Local energies for the spin-1 XXZ model on a graph of five sites and seven bonds

The bonds ⟨ij⟩ are 1–2, 1–3, 2–3, 2–4, 2–5, 3–4, 3–5. H = Σ J [Δ SᵢᶻSⱼᶻ − SᵢˣSⱼˣ − SᵢʸSⱼʸ], in the sector whose total Sᶻ is N below its maximum. Enclose the lowest eigenvalue E₀ for
  (a) N = 5; J = 2; Δ = 4
  (b) N = 5; J = 2; Δ = −1/2

Bounds are rounded outwards (lower ones down, upper ones up). Percentages come from the rounded numbers as printed.

(a) Label each site by its number m of steps down from Sᶻ = 1, and write each coefficient as ψ times the root of the product of the binomial coefficients C(2, m). No off-diagonal element is positive, so by Perron–Frobenius some ground state is nonnegative and has every symmetry. Up to the site permutations (1 4 5), (1 4) and (2 3), and flipping all spins, the amplitudes (with their weights) are ψ₁ on 22100 (24), ψ₂ on 22010 (24), ψ₃ on 21110 (48), ψ₄ on 21011 (96), ψ₅ on 20021 (12), ψ₆ on 12011 (16), ψ₇ on 11111 (32). The weight w counts the configurations that share an amplitude, times that product. H is symmetric for the squared norm Σ wψ², and ⟨H⟩ = Σ wψ(Hψ)/Σ wψ². On the amplitudes, H acts as
  (Hψ)₁ = −10ψ₁ − 4ψ₂ − 8ψ₃ − 2ψ₅
  (Hψ)₂ = −4ψ₁ − 8ψ₂ − 4ψ₃ − 8ψ₄
  (Hψ)₃ = −4ψ₁ − 2ψ₂ − 8ψ₄
  (Hψ)₄ = −2ψ₂ − 4ψ₃ − 10ψ₄ − 2ψ₅ − 2ψ₆ − 4ψ₇
  (Hψ)₅ = −4ψ₁ − 16ψ₄ − 24ψ₅
  (Hψ)₆ = −12ψ₄ − 8ψ₆ − 4ψ₇
  (Hψ)₇ = −12ψ₄ − 2ψ₆
The row sums are −24, −24, −14, −24, −44, −24, −14, so E₀ ≥ −44 (Gershgorin).

For any positive ψ, the lowest level is a weighted average of the entry-by-entry ratios Hψ/ψ, as the overlap of ψ with that nonnegative ground state shows. So the least ratio is a lower bound (Barta), while ⟨H⟩ is an upper bound. ψ = (1, 1, 1, 1, 4, 1, 1) gives Hψ = (−30, −24, −14, −30, −116, −24, −14), with ratios −30, −24, −14, −30, −29, −24, −14. The least gives E₀ ≥ −30, and ⟨H⟩ = (−720 − 576 − 672 − 2880 − 5568 − 384 − 448)/(24 + 24 + 48 + 96 + 192 + 16 + 32) = −703/27 ≤ −26.0370.

ψ = (2, 2, 1, 2, 10, 2, 1) gives Hψ = (−56, −44, −28, −56, −280, −44, −28), with ratios −28, −22, −28, −28, −28, −22, −28. The least gives E₀ ≥ −28, and ⟨H⟩ = (−2688 − 2112 − 1344 − 10752 − 33600 − 1408 − 896)/(96 + 96 + 48 + 384 + 1200 + 64 + 32) = −55/2 = −27.5.

ψ = (14, 10, 7, 14, 76, 10, 7) gives Hψ = (−388, −276, −188, −388, −2104, −276, −188), with ratios of about −27.71, −27.6, −26.86, −27.71, −27.68, −27.6, −26.86. The least gives E₀ ≥ −194/7 ≥ −27.7143, and ⟨H⟩ = (−130368 − 66240 − 63168 − 521472 − 1918848 − 44160 − 42112)/(4704 + 2400 + 2352 + 18816 + 69312 + 1600 + 1568) ≤ −27.6557.

Hence −27.7143 ≤ E₀ ≤ −27.6557, a gap of 1.6% of the trial energy's depth below the best unsymmetrized configuration (at −24). Numerically (uncertified) E₀ ≈ −27.6568, so the lower bound has 98% of the slack.

(b) Now
  (Hψ)₁ = −ψ₁ − 4ψ₂ − 8ψ₃ − 2ψ₅
  (Hψ)₂ = −4ψ₁ + ψ₂ − 4ψ₃ − 8ψ₄
  (Hψ)₃ = −4ψ₁ − 2ψ₂ − 8ψ₄
  (Hψ)₄ = −2ψ₂ − 4ψ₃ − ψ₄ − 2ψ₅ − 2ψ₆ − 4ψ₇
  (Hψ)₅ = −4ψ₁ − 16ψ₄ + 3ψ₅
  (Hψ)₆ = −12ψ₄ + ψ₆ − 4ψ₇
  (Hψ)₇ = −12ψ₄ − 2ψ₆
The row sums are −15, −15, −14, −15, −17, −15, −14, so E₀ ≥ −17.

ψ = (5, 5, 5, 5, 6, 5, 5) gives Hψ = (−77, −75, −70, −77, −82, −75, −70), with ratios of about −15.4, −15, −14, −15.4, −13.67, −15, −14. The least gives E₀ ≥ −77/5 = −15.4, and ⟨H⟩ = (−9240 − 9000 − 16800 − 36960 − 5904 − 6000 − 11200)/(600 + 600 + 1200 + 2400 + 432 + 400 + 800) = −2972/201 ≤ −14.7860.

ψ = (17, 17, 16, 17, 20, 17, 16) gives Hψ = (−253, −251, −238, −253, −280, −251, −238), with ratios of about −14.88, −14.76, −14.875, −14.88, −14, −14.76, −14.875. The least gives E₀ ≥ −253/17 ≥ −14.8824, and ⟨H⟩ = (−103224 − 102408 − 182784 − 412896 − 67200 − 68272 − 121856)/(6936 + 6936 + 12288 + 27744 + 4800 + 4624 + 8192) = −4411/298 ≤ −14.8020.

ψ = (73, 73, 69, 73, 82, 73, 69) gives Hψ = (−1081, −1079, −1022, −1081, −1214, −1079, −1022), with ratios of about −14.81, −14.78, −14.81, −14.81, −14.80, −14.78, −14.81. The least gives E₀ ≥ −1022/69 ≥ −14.8116, and ⟨H⟩ = (−1893912 − 1890408 − 3384864 − 7575648 − 1194576 − 1260272 − 2256576)/(127896 + 127896 + 228528 + 511584 + 80688 + 85264 + 152352) ≤ −14.8045.

Hence −14.8116 ≤ E₀ ≤ −14.8045, a gap of 0.048% of the trial energy's depth below the best unsymmetrized configuration (at 0). Numerically E₀ ≈ −14.80455, so the lower bound has over 99% of the slack.